Moment bounds for a triangle of two-orbital ions with nine electrons

The cluster has six orbitals and nine electrons, with model parameters in eV:
- ions A, B and C: orbitals a and b at ε = 0; U = 4, J = 0.8
Each atom has Σ εᵢnᵢ + U Σ nᵢ↑nᵢ↓, plus Kanamori's (U − 5J/2)nᵢnⱼ − 2J Sᵢ·Sⱼ + J(c†ᵢ↑c†ᵢ↓cⱼ↓cⱼ↑ + h.c.) for each pair of its orbitals. The hopping −t Σσ (c†ᵢσ cⱼσ + h.c.) has t = 0.2 for A(a)–B(a), B(a)–C(a) and A(a)–C(a); t = 0.05 for A(b)–B(b), B(b)–C(b) and A(b)–C(b).

E(S) is this finite model's lowest energy with total spin S, measured from 24 eV, the rounded minimum without hopping. Do high-degree operators on single atoms or bilinears between atoms give the better lower bound?

Bounds are rounded outwards (lower ones down, upper ones up, after a tiny safety margin that can shift even round values). Gaps and percentages come from the printed numbers.

Writing n(s) for n electrons with spin s, the interacting atoms have these lowest energies at and near their fillings:
- A, B and C: 2(0) at 3.2; 2(1) at 1.6; 3(1/2) at 8; 4(0) at 16

Without hopping, a lowest state has 3(1/2) on A, 3(1/2) on B and 3(1/2) on C, at 8 + 8 + 8. With it, numerical eigenvectors give E(1/2) ≤ −0.0896 and E(3/2) ≤ −0.0714. For certified lower bounds we minimize ⟨H⟩ over symmetric moments that make ⟨X†Y⟩ positive semidefinite for X and Y in one list for the whole cluster, in a state annihilated by Σnᵢ − 9, by the total Sᶻ − S and S⁺, and by operators that lead to an impossible sector. The list always has 1, c, c† and the bilinears within each atom.

One route adds the bilinears between atoms, which gives the D, Q and G conditions. The other makes each interacting atom's density matrix positive, and adds the spin-½ parts of its cubic operators c†cc and quintic ones c†c†ccc, with adjoints, in which just one orbital, a hopping one, appears an odd number of times. For example, with A's orbitals numbered in order, the commutator of c₁↑ with that atom's energy is 4n₁↓c₁↑ + 1.6n₂↑c₁↑ + 2.4n₂↓c₁↑ − 0.8S⁻₂c₁↓ + 0.8c†₁↓c₂↓c₂↑. Spin dressing adds Sᶻc↑ + S⁻c↓, with an ion's spin and another atom's hopping electron.

constraints | moments for each S | seconds | E(1/2) ≥ | E(3/2) ≥ | gap/|E(1/2)|
atomic density matrices | 51, 51 | 0.2 | −0.601 | −0.451 | 571%
those + cubic | 107, 107 | 0.4 | −0.1783 | −0.1095 | 99%
those + cubic + quintic | 227, 227 | 0.7 | −0.1547 | −0.1095 | 73%
DQG | 108, 108 | 0.3 | −0.1159 | −0.0890 | 29%
DQG + atomic density matrices | 113, 113 | 0.6 | −0.1159 | −0.0890 | 29%
both routes | 273, 273 | 1.4 | −0.1159 | −0.0844 | 29%
both + spin dressing | 343, 343 | 2.7 | −0.0969 | −0.0844 | 8.1%

For the doublet, which hopping takes down to −0.0896 eV, the atomic route leaves 2.5 times the gap that DQG does. The trial states put the quartet 18.2 meV above the doublet, and the table proves at least 5.2 meV. These are some uncertified optimal moments for S = 1/2, each rounded on its own, where a hop is Σσ (c†c + h.c.).

mean of | first row | with cubic | DQG | last row | trial state, symmetrized
electrons in A(a) | 1.000 | 1.264 | 1.288 | 1.289 | 1.333
electrons in A(b) | 2.000 | 1.736 | 1.712 | 1.711 | 1.667
spin squared on A | 0.750 | 0.754 | 0.756 | 0.750 | 0.748
hop A(a)–B(a) | 1.000 | 0.468 | 0.307 | 0.262 | 0.236
hop A(b)–B(b) | 0.000 | 0.237 | 0.119 | 0.133 | 0.130
spin product of A and B | −0.250 | −0.252 | −0.253 | −0.250 | −0.249

Scaling every hopping changes the comparison as follows, leaving out rows with a trial energy above −0.005 eV.

S | factor | E(S) ≤ | with cubic | gap | DQG | gap
1/2 | 0.25 | −0.0065 | −0.0129 | 98% | −0.0086 | 32%
1/2 | 0.5 | −0.0248 | −0.0498 | 101% | −0.0326 | 31%
1/2 | 2 | −0.2959 | −0.561 | 90% | −0.3646 | 23%
1/2 | 4 | −0.8898 | −1.471 | 65% | −1.024 | 15%
3/2 | 0.5 | −0.0172 | −0.0288 | 67% | −0.0231 | 34%
3/2 | 2 | −0.2852 | −0.3737 | 31% | −0.3212 | 13%
3/2 | 4 | −0.9723 | −1.0712 | 10% | −1.0119 | 4.1%